Delsarte–Yudin bounds for 68 particles on the sphere S² with the soft-core repulsion 1/(1 + r³)

N = 68 classical particles lie on the unit sphere in ℝ³, and r is the chord between two. The energy E sums 1/(1 + r³) over all 2278 pairs, and E₀ is its minimum. Particles may coincide.

Bounds are rounded outwards (lower ones down, upper ones up). Gaps and the slack on the trial come from the printed bounds, and shares of the slack are rounded so that they add up.

Write 1/(1 + r³) as f(t), with t = x·y = 1 − r²/2. The zonal polynomials of S² are P₁ = t, P₂ = (3t² − 1)/2, P₃ = (5t³ − 3t)/2, P₄ = (35t⁴ − 30t² + 3)/8, P₅ = (63t⁵ − 70t³ + 15t)/8, … By the addition theorem, each structure factor S_k = 1 + (1/34) Σ_pairs P_k(t) is a sum of squares. For h = Σ c_k P_k,
E = 2312 c₀ − 34 h(1) + Σ_pairs (f − h) + 34 Σ_(k≥1) c_k S_k,
so E₀ ≥ 2312 c₀ − 34 h(1) if h ≤ f and c₁, c₂, … ≥ 0. Numerically f = 0.362 + 0.403 P₁ + 0.210 P₂ + 0.0677 P₃ + 0.00351 P₄ − 0.0142 P₅ − 0.0135 P₆ − 0.00870 P₇ + … The negative P₅ term rules out h = f.

Linear programs find h, and interval arithmetic proves h ≤ f. The dual optimum (uncertified) gives a particle w partners at each contact point t, and its first negative S_k shows the least degree worth trying next.
degree | t (w) with w ≥ 0.01 | f(t) | lower bound | next S_k ≤ −0.002 (k ≤ 30) | seconds
1 | −0.015 (67) | 0.257 | 585 | S₂ = −32 | 0.03
2 | −1 (16.7), 0.313 (50.3) | 0.111, 0.383 | 717.9 | S₃ = −35 | 0.05
3 | −0.648 (28.6), 0.373 (33.4), 1 (5) | 0.143, 0.416, 1 | 782.68 | S₄ = −8.3 | 0.03
4 | −0.69 (25.6), 0.29 (34.8), 1 (6.6) | 0.139, 0.371, 1 | 783.59 | S₇ = −5.4 | 0.04
7 | −0.724 (21.1), −0.376 (6.6), 0.318 (32.9), 1 (6.3) | 0.135, 0.18, 0.386, 1 | 784.120 | S₁₂ = −1.5 | 0.04
12 | −0.731 (20), −0.412 (7.7), 0.318 (33), 1 (6.3) | 0.134, 0.174, 0.386, 1 | 784.124 | S₁₇ = −2.3 | 0.04
17 | −0.738 (18.3), −0.584 (3.6), −0.375 (5.9), 0.319 (32.9), 1 (6.3) | 0.134, 0.151, 0.18, 0.386, 1 | 784.141 | – | 0.05

The best of 300 descents puts the particles on 9 sites, to within r = 0.02: 6 sites holding 8, 2 sites holding 7 and 1 site holding 6. Pairs of sites lie at t = −0.753 (×4), −0.734 (×4), −0.707 (×2), −0.702 (×2), −0.510 (×2), −0.479 (×1), 0.001 (×1), 0.078 (×2), 0.207 (×4), 0.220 (×2), 0.340 (×4), 0.361 (×4), 0.386 (×4). Its S_k start 0.00016, 0.0021, 0.028, 2.5, 26, 6.5, 0.097. Its verified energy gives 784.141 ≤ E₀ ≤ 785.116. Random positions average 824.41, so the correlation energy (the amount that the upper bound saves) is 39.29. Relative to the correlation energy, the gap is 509% at degree 1, 171% at 2, 6.2% at 3, 3.9% at 4, 2.5% at 7, 2.5% at 12 and 2.5% at 17.

A short certificate is exactly
h = 0.353856 + 0.38646 P₁ + 0.19103 P₂ + 0.06079 P₃ + 0.00457 P₄ + 0.00329 P₇,
with h ≤ f proved on 28 subintervals. It has h(1) = 0.999996 against f(1) = 1, so E₀ ≥ 784.11. Its slack on the trial is 1.01. From unrounded values, the S_k supply 46.6% of that, including S₃ (5.7%) and S₄ (38.2%). The table shares out the rest, assigning the trial's pairs to the nearest local minimum of f − h.
t | P₁, P₂, P₃, P₄, P₇ | f | h | pairs | share of slack
−0.724 | −0.724, 0.286, 0.137, −0.389, −0.068 | 0.135089 | 0.135089 | 704 | 1.1%
−0.377 | −0.377, −0.287, 0.432, −0.07, 0.071 | 0.179523 | 0.179520 | 133 | 1.3%
0.318 | 0.318, −0.348, −0.397, 0.041, −0.195 | 0.385651 | 0.385647 | 1216 | 50.9%
1 | 1, 1, 1, 1, 1 | 1.000000 | 0.999996 | 225 | 0.1%

The same h gives E₀ ≥ 0.176928N² − 0.499998N for every N.
N | lower | trial's sites × occupancy | upper
66 | 737.69 | 7×7 + 2×6 + 1×5 | 739.11
67 | 760.72 | 1×8 + 6×7 + 2×6 + 1×5 | 762.30
68 | 784.11 | 6×8 + 2×7 + 1×6 | 785.116
69 | 807.85 | 1×8 + 7×7 + 2×6 | 809.42
70 | 831.94 | 3×8 + 5×7 + 1×6 + 1×5 | 833.53

Must particles come close? If all pairs have r ≥ r₀, h ≤ f is only needed there, and degree 30 gives E ≥ 784.203 for r₀ = 0.02, E ≥ 784.521 for r₀ = 0.05 and E ≥ 785.785 for r₀ = 0.1. The last exceeds the upper bound, so every ground state has a pair with r < 0.1.